A characteristic polynomial for atoms coupled to cavities on an open chain of three sites

The bonds ⟨ij⟩ are 1–2, 2–3. N bosonic excitations hop by −Σ t(bᵢ†bⱼ + bⱼ†bᵢ). On sites 1 and 3 a two-level atom holds at most one, at energy δ, and elsewhere a cavity holds any number, at energy 0. Enclose the lowest eigenvalue E₀ for
  (a) N = 3; t = 1; δ = −8
  (b) N = 3; t = 1; δ = 2
  (c) N = 3; t = 1; δ = 1
  (d) N = 3; t = 1; δ = −4

Bounds are rounded outwards (lower ones down, upper ones up). Percentages come from the rounded numbers as printed.

(a) Use the symmetric wavefunction ψ of the N positions, labelled by the sites' occupations. A hop from a site with n bosons then carries a factor n. No off-diagonal element is positive, so by Perron–Frobenius some ground state is nonnegative and has every symmetry. Up to the site permutation (1 3), the amplitudes (with their weights) are ψ₁ on 120 (6), ψ₂ on 111 (6), ψ₃ on 030 (1). The weight w counts the configurations that share an amplitude, times N!/Π nᵢ!. H is symmetric for the squared norm Σ wψ², and ⟨H⟩ = Σ wψ(Hψ)/Σ wψ². On the amplitudes, H acts as
  (Hψ)₁ = −8ψ₁ − 2ψ₂ − ψ₃
  (Hψ)₂ = −2ψ₁ − 16ψ₂
  (Hψ)₃ = −6ψ₁
The sums of the principal minors, size by size, are −8 − 16 = −24; 124 − 6 = 118; 96. So q(x) = det(x − H) = x³ + 24x² + 118x − 96.

Expand about a whole number just below the spectrum: q(−17 + u) = u³ − 27u² + 169u − 79. The roots u are real because H is Hermitian, and positive because the signs alternate. With cₖ the coefficient of uᵏ, Σ 1/u = −c₁/c₀ and Σ 1/u² = (c₁² − 2c₀c₂)/c₀², and each sum exceeds the term of the lowest root. Σ 1/u = 169/79 gives E₀ ≥ −16.5326 (Newton's step), and Σ 1/u² = (169² − 2·79·27)/79² gives E₀ ≥ −17 + 79/√24295 ≥ −16.4932. The quotient of the sums is a weighted mean of the roots, so E₀ ≤ −17 + 169·79/24295 ≤ −16.4504. The trial state ψ = (3, 12, 1) has Hψ = (−49, −198, −18) and ⟨H⟩ = (−882 − 14256 − 18)/(54 + 864 + 1) ≤ −16.4918.

Hence −16.4932 ≤ E₀ ≤ −16.4918, a gap of 0.28% of the trial energy's depth below the best unsymmetrized configuration (at −16). Numerically (uncertified) E₀ ≈ −16.49211, so the lower bound has 78% of the slack.

(b) Now
  (Hψ)₁ = 2ψ₁ − 2ψ₂ − ψ₃
  (Hψ)₂ = −2ψ₁ + 4ψ₂
  (Hψ)₃ = −6ψ₁
The minors add to 2 + 4 = 6; 4 − 6 = −2; −24. So q(x) = x³ − 6x² − 2x + 24.

Now q(−2 + u) = u³ − 12u² + 34u − 4. Σ 1/u = 17/2 gives E₀ ≥ −1.8824, and Σ 1/u² = (34² − 2·4·12)/4² gives E₀ ≥ −2 + 4/√1060 ≥ −1.8772. Their quotient gives E₀ ≤ −2 + 34·4/1060 ≤ −1.8716. The trial state ψ = (3, 1, 10) has Hψ = (−6, −2, −18) and ⟨H⟩ = (−108 − 12 − 180)/(54 + 6 + 100) = −15/8 = −1.875.

Hence −1.8772 ≤ E₀ ≤ −1.875, a gap of 0.12% of the trial energy's depth below the best unsymmetrized configuration (at 0). Numerically E₀ ≈ −1.87707, so the upper bound has 94% of the slack.

(c) Now
  (Hψ)₁ = ψ₁ − 2ψ₂ − ψ₃
  (Hψ)₂ = −2ψ₁ + 2ψ₂
  (Hψ)₃ = −6ψ₁
The minors add to 1 + 2 = 3; −2 − 6 = −8; −12. So q(x) = x³ − 3x² − 8x + 12.

Now q(−3 + u) = u³ − 12u² + 37u − 18. Σ 1/u = 37/18 gives E₀ ≥ −2.5136, and Σ 1/u² = (37² − 2·18·12)/18² gives E₀ ≥ −3 + 18/√937 ≥ −2.4120. Their quotient gives E₀ ≤ −3 + 37·18/937 ≤ −2.2892. The trial state ψ = (2, 1, 5) has Hψ = (−5, −2, −12) and ⟨H⟩ = (−60 − 12 − 60)/(24 + 6 + 25) = −12/5 = −2.4.

Hence −2.4120 ≤ E₀ ≤ −2.4, a gap of 0.50% of the trial energy's depth below the best unsymmetrized configuration (at 0). Numerically E₀ ≈ −2.4040, so the lower bound has 67% of the slack.

(d) Now
  (Hψ)₁ = −4ψ₁ − 2ψ₂ − ψ₃
  (Hψ)₂ = −2ψ₁ − 8ψ₂
  (Hψ)₃ = −6ψ₁
The minors add to −4 − 8 = −12; 28 − 6 = 22; 48. So q(x) = x³ + 12x² + 22x − 48.

Now q(−9 + u) = u³ − 15u² + 49u − 3. Σ 1/u = 49/3 gives E₀ ≥ −8.9388, and Σ 1/u² = (49² − 2·3·15)/3² gives E₀ ≥ −9 + 3/√2311 ≥ −8.9376. Their quotient gives E₀ ≤ −9 + 49·3/2311 ≤ −8.9363. The trial state ψ = (5, 11, 3) has Hψ = (−45, −98, −30) and ⟨H⟩ = (−1350 − 6468 − 90)/(150 + 726 + 9) = −2636/295 ≤ −8.9355.

Hence −8.9376 ≤ E₀ ≤ −8.9363, a gap of 0.14% of the upper bound's depth below the best unsymmetrized configuration (at −8). Numerically E₀ ≈ −8.93759, so the upper bound has over 99% of the slack.